An organic radical with 16 nuclei, in a field

An electron spin 1/2 has H = 20 Sᶻ + Σ A S·I (model values, MHz) with 2 × ¹³C (I = 1/2, A = 12), 6 × ¹³C (I = 1/2, A = 3), 6 × ¹³C (I = 1/2, A = 1) and 2 × ²H (I = 1, A = −5). Bound the lowest energy E at M = Sᶻ + Σ Iᶻ = −13/2, 1/2 and 5/2.

Bounds are rounded outwards (lower ones down, upper ones up), and the pieces' minima and the coefficients in Hψ/ψ are rounded down. Gains and percentages come from the printed bounds.

A star of bonds has no sign problem, so by Perron–Frobenius each group's total spin K is maximal in the lowest state, K = (1, 3, 3, 2). Give each a piece A S·K + βSᶻ − μm, with m = Sᶻ + Kᶻ. These sum to H − μM if Σβ = 20 + 3μ, and then E ≥ μM + the sum of their minima. Their lower Breit–Rabi levels are −A/4 − μm − ½√(A²(K+½)² + 2Aβm + β²), or AK/2 ± β/2 − μm in the stretched states m = ±(K+½). With μ = 0, β = (17, 2, 1, 0) gives E ≥ −17.292 − 6.756 − 2.387 − 5.000 = −31.435 at every M.

Barta's bound is E ≥ min Hψ/ψ for any ψ > 0, with the off-diagonal elements made negative. View a group as 2K qubits with n up, and take ψ = Π zⁿ. To the diagonal energy, flip-flops add −Σ|A|z(2K − n)/2 with the electron up, and −Σ|A|n/(2z) with it down.

M = −13/2. The basis state Sᶻ = −1/2, Kᶻ = (1, −2, −3, −2) gives E ≤ −(20 + 12×1 − 3×2 − 1×3 + 5×2)/2 = −16.5. With μ = −2 the minima are:
  A = 12, β = 6.3, at m = −1/2: −3 − 1 − ½√(18² − 75.6 + 6.3²) ≥ −12.487
  A = 3, β = 12.1, at m = −5/2: −0.75 − 5 − ½√(10.5² − 181.5 + 12.1²) ≥ −10.085
  A = 1, β = 2, at m = −7/2 (stretched): 1.5 − 1 − 7 ≥ −6.500
  A = −5, β = −6.4, at m = −5/2 (stretched): −5 + 3.2 − 5 ≥ −6.800
So E ≥ −12.487 − 10.085 − 6.500 − 6.800 + 13 = −22.872. With z = (1.5, 0.56, 0.14, 0.37), Hψ/ψ is at least:
  electron up, Σn = 2: −24.16 + 15n₁ + 2.34n₂ + 0.57n₃ − 1.575n₄, least at (0, 0, 0, 2): −27.31
  electron down, Σn = 3: −3 − 10n₁ − 4.179n₂ − 4.072n₃ − 4.257n₄, least at (2, 0, 0, 1): −27.257
So E ≥ −27.31 by Barta. Diagonalizing 29 states certifies [−20.320, −20.319], with ⟨Kᶻ⟩ ≈ (0.64, −1.98, −2.96, −1.86).

M = 1/2. The basis state Sᶻ = −1/2, Kᶻ = (1, 3, −1, −2) gives E ≤ −(20 + 12×1 + 3×3 − 1×1 + 5×2)/2 = −25. With μ = −0.47 the minima are:
  A = 12, β = 12, at m = 1/2: −3 + 0.235 − ½√(18² + 144 + 12²) ≥ −15.135
  A = 3, β = 4, at m = 3/2: −0.75 + 0.705 − ½√(10.5² + 36 + 4²) ≥ −6.414
  A = 1, β = 4.59, at m = −3/2: −0.25 − 0.705 − ½√(3.5² − 13.77 + 4.59²) ≥ −3.166
  A = −5, β = −2, at m = −5/2 (stretched): −5 + 1 − 1.175 ≥ −5.175
So E ≥ −15.135 − 6.414 − 3.166 − 5.175 − 0.235 = −30.125. With z = (1.6, 1.6, 2.2, 1), Hψ/ψ is at least:
  electron up, Σn = 9: −47.2 + 15.6n₁ + 3.9n₂ + 1.6n₃, least at (0, 0, 5, 4): −39.2
  electron down, Σn = 10: −3 − 9.75n₁ − 2.438n₂ − 0.728n₃, least at (2, 6, 2, 0): −38.584
So E ≥ −39.2 by Barta. Diagonalizing 167 states certifies [−27.172, −27.171], with ⟨Kᶻ⟩ ≈ (0.92, 2.84, −0.88, −1.93).

M = 5/2. The basis state Sᶻ = −1/2, Kᶻ = (1, 3, 1, −2) gives E ≤ −(20 + 12×1 + 3×3 + 1×1 + 5×2)/2 = −26. With μ = −0.3 the minima are:
  A = 12, β = 14.9, at m = 1/2: −3 + 0.15 − ½√(18² + 178.8 + 14.9²) ≥ −16.312
  A = 3, β = 2.4, at m = 3/2: −0.75 + 0.45 − ½√(10.5² + 21.6 + 2.4²) ≥ −6.166
  A = 1, β = 3.2, at m = 1/2: −0.25 + 0.15 − ½√(3.5² + 3.2 + 3.2²) ≥ −2.635
  A = −5, β = −1.4, at m = −3/2: 1.25 − 0.45 − ½√(12.5² − 21 + 1.4²) ≥ −5.057
So E ≥ −16.312 − 6.166 − 2.635 − 5.057 − 0.75 = −30.92. With z = (1.7, 1.9, 7.8, 1), Hψ/ψ is at least:
  electron up, Σn = 11: −67.9 + 16.2n₁ + 4.35n₂ + 4.4n₃, least at (0, 6, 1, 4): −37.4
  electron down, Σn = 12: −3 − 9.53n₁ − 2.29n₂ − 0.565n₃, least at (2, 6, 4, 0): −38.06
So E ≥ −38.06 by Barta. Diagonalizing 133 states certifies [−28.063, −28.062], with ⟨Kᶻ⟩ ≈ (0.93, 2.89, 1.06, −1.94).

Each bound's distance from the upper end of E's enclosure, relative to that end's gain below the basis state. The last two bounds optimize a log ψ that is quadratic in the n's:
M | gain | pieces | Barta | quadratic, lower | quadratic, upper
−13/2 | 3.819 | 67% | 183% | −20.82 (13%) | −20.291 (0.73%)
1/2 | 2.171 | 136% | 554% | −27.78 (28%) | −27.154 (0.78%)
5/2 | 2.062 | 139% | 485% | −28.54 (23%) | −28.051 (0.53%)